Bounds on the spin states of a linear σ bridge between a t₂g³ ion with an empty e_g orbital and an e_g³ ion

The cluster has seven orbitals and eight electrons, with model parameters in eV:
- ion A: orbitals xz, yz, xy and z² at ε = −5, with z² raised by 1; U = 6, J = 1
- ligand L: orbital z at ε = −4; U = 4
- ion B: orbitals z² and x²−y² at ε = −8, with x²−y² raised by 1; U = 6, J = 1
Each atom has Σ εᵢnᵢ + U Σ nᵢ↑nᵢ↓, plus Kanamori's (U − 5J/2)nᵢnⱼ − 2J Sᵢ·Sⱼ + J(c†ᵢ↑c†ᵢ↓cⱼ↓cⱼ↑ + h.c.) for each pair of its orbitals. The hopping −t Σσ (c†ᵢσ cⱼσ + h.c.) has t = 1.5 for A(z²)–L(z) and B(z²)–L(z).

E(S) is this finite model's lowest energy with total spin S, measured from −20 eV, the rounded minimum without hopping. Which spin is lowest, and how much of the Hilbert space does a proof need?

Bounds are rounded outwards (lower ones down, upper ones up, after a tiny safety margin that can shift even round values). Differences and percentages come from the printed numbers.

Write n(s) for an atom with n electrons and spin s. The atomic multiplets used below are
- A: 3(3/2) at −6; 3(1/2) at −3; 4(2) at −1; 4(1) at 3; 4(0) at 5; 5(3/2) at 13; 5(1/2) at 16
- L: 0(0) at 0; 1(1/2) at −4; 2(0) at −4
- B: 1(1/2) at −7; 2(1) at −12; 2(0) at −10; 3(1/2) at −10

Sort the states of spin S into classes by the multiplet on each atom. If a state's parts have lengths xₖ, then ⟨H⟩ ≥ Σ fₖxₖ² − 2Σ τₖₗxₖxₗ, where fₖ is class k's atomic energy and τₖₗ, for l < k, is the norm of the hopping between two classes. So this comparison matrix's lowest eigenvalue bounds E(S) from below. H also conserves the parity of the electron count in each of {A(z²), L(z), B(z²)}, A(xz), A(yz), A(xy) and B(x²−y²), so each parity sector can have its own matrix, and E(S) is at least the least of their bounds. Numerically a lowest state lies in (even, odd, odd, odd, odd) for S = 1 and 2. There the matrix has 17 classes for S = 1 and 11 classes for S = 2.

class | A L B | f | τ to earlier rows, S = 1 | τ to earlier rows, S = 2 | x² at the bound, S = 1 | true weight
1 | 3(3/2) 2(0) 3(1/2) | 0 | – | – | 0.854 | 0.865
2 | 3(1/2) 2(0) 3(1/2) | 3 | – | no such state | 0.006 | <10⁻⁵
3 | 4(2) 2(0) 2(1) | 3 | – | – | 0.017 | 0.017
4 | 4(2) 1(1/2) 3(1/2) | 5 | 1.68 to 1, 1.50 to 3 | 1.68 to 1, 1.50 to 3 | 0.097 | 0.099
5 | 4(2) 2(0) 2(0) | 5 | no such state | 1.50 to 4 | – | –
6 | 4(1) 2(0) 2(1) | 7 | – | – | 0.001 | 0.0002
7 | 4(0) 2(0) 2(1) | 9 | – | no such state | <10⁻⁵ | <10⁻⁵
8 | 4(1) 1(1/2) 3(1/2) | 9 | 1.30 to 1, 1.84 to 2, 1.50 to 6 | 1.30 to 1, 1.50 to 6 | 0.023 | 0.017
9 | 4(1) 2(0) 2(0) | 9 | 1.50 to 8 | no such state | 0.0006 | 0.0003
10 | 4(0) 1(1/2) 3(1/2) | 11 | 1.06 to 2, 1.50 to 7 | no such state | 0.00007 | <10⁻⁵
11 | 5(3/2) 1(1/2) 2(1) | 17 | 1.50 to 3, 1.50 to 6 | 1.50 to 3, 1.50 to 6 | 0.0003 | 0.0002
12 | 5(3/2) 1(1/2) 2(0) | 19 | 1.50 to 9 | 1.50 to 5 | 0.00001 | <10⁻⁵
13 | 5(1/2) 1(1/2) 2(1) | 20 | 1.50 to 6, 1.50 to 7 | 1.50 to 6 | 0.00001 | <10⁻⁵
14 | 5(1/2) 1(1/2) 2(0) | 22 | 1.50 to 9 | no such state | <10⁻⁵ | <10⁻⁵
15 | 5(3/2) 2(0) 1(1/2) | 22 | 1.84 to 11, 1.06 to 12 | 1.84 to 11, 1.06 to 12 | <10⁻⁵ | <10⁻⁵
16 | 5(3/2) 0(0) 3(1/2) | 23 | 1.68 to 4, 1.30 to 8, 1.84 to 11, 1.06 to 12 | 1.68 to 4, 1.30 to 8, 1.84 to 11, 1.06 to 12 | 0.001 | 0.0009
17 | 5(1/2) 2(0) 1(1/2) | 25 | 1.84 to 13, 1.06 to 14 | no such state | <10⁻⁵ | <10⁻⁵
18 | 5(1/2) 0(0) 3(1/2) | 26 | 1.84 to 8, 1.06 to 10, 1.84 to 13, 1.06 to 14 | no such state | 0.0001 | <10⁻⁵

With their entries unrounded, the matrices' lowest eigenvalues are at least −0.7789 and −0.7948. Next, keep all states below a cut in f. Alone they give an upper bound. Keeping their coupling to the rest, whose own block is replaced by floors from its comparison matrix, gives a lower bound. For S = 1 the cuts keep 1, 8, 45, 133 and 259 of 588 states. The last row is a verified diagonalization, and the others took 1.8 s in all.

method | E(1) | E(2)
classes by charge alone | ≥ −1.3402 | ≥ −1.3097
classes by multiplet | ≥ −0.7789 | ≥ −0.7948
classes by multiplet and parity | ≥ −0.7789 | ≥ −0.7948
cut at 1 eV | [−0.779, 0.001] | [−0.795, 0.001]
cut at 3 eV | [−0.779, 0.001] | [−0.795, 0.001]
cut at 6 eV | [−0.779, −0.569] | [−0.795, −0.560]
cut at 10 eV | [−0.7785, −0.7270] | [−0.7683, −0.7200]
cut at 16 eV | [−0.7606, −0.7270] | [−0.7526, −0.7200]
all states | [−0.75061, −0.75060] | [−0.74271, −0.74270]

For S = 1 the multiplet bound in the sector shown misses the last row's upper end by 0.0283 eV, or 3.8% of |E(1)|, which measures the gain from hopping. Making the true state's couplings between classes all negative changes nothing, so the slack comes from its parts not attaining the norms and floors. The ground state is a triplet, as the same diagonalization puts the spins not shown at or above 2.078 eV, and the quintet is 7.89 to 7.91 meV higher. Only the last row puts every other spin shown above its energy. Comparing the bounds by multiplet and parity with each other would wrongly favour S = 2.

With every hopping scaled, the bound by multiplet and parity and a numerical eigenvector give these brackets.

factor | E(1) | E(2) | width/|E(1)|
0.25 | [−0.04706, −0.04692] | [−0.04713, −0.04687] | 0.30%
0.5 | [−0.1902, −0.1881] | [−0.1913, −0.1874] | 1.1%
1.5 | [−1.764, −1.644] | [−1.812, −1.621] | 7.3%
2 | [−3.088, −2.785] | [−3.142, −2.744] | 11%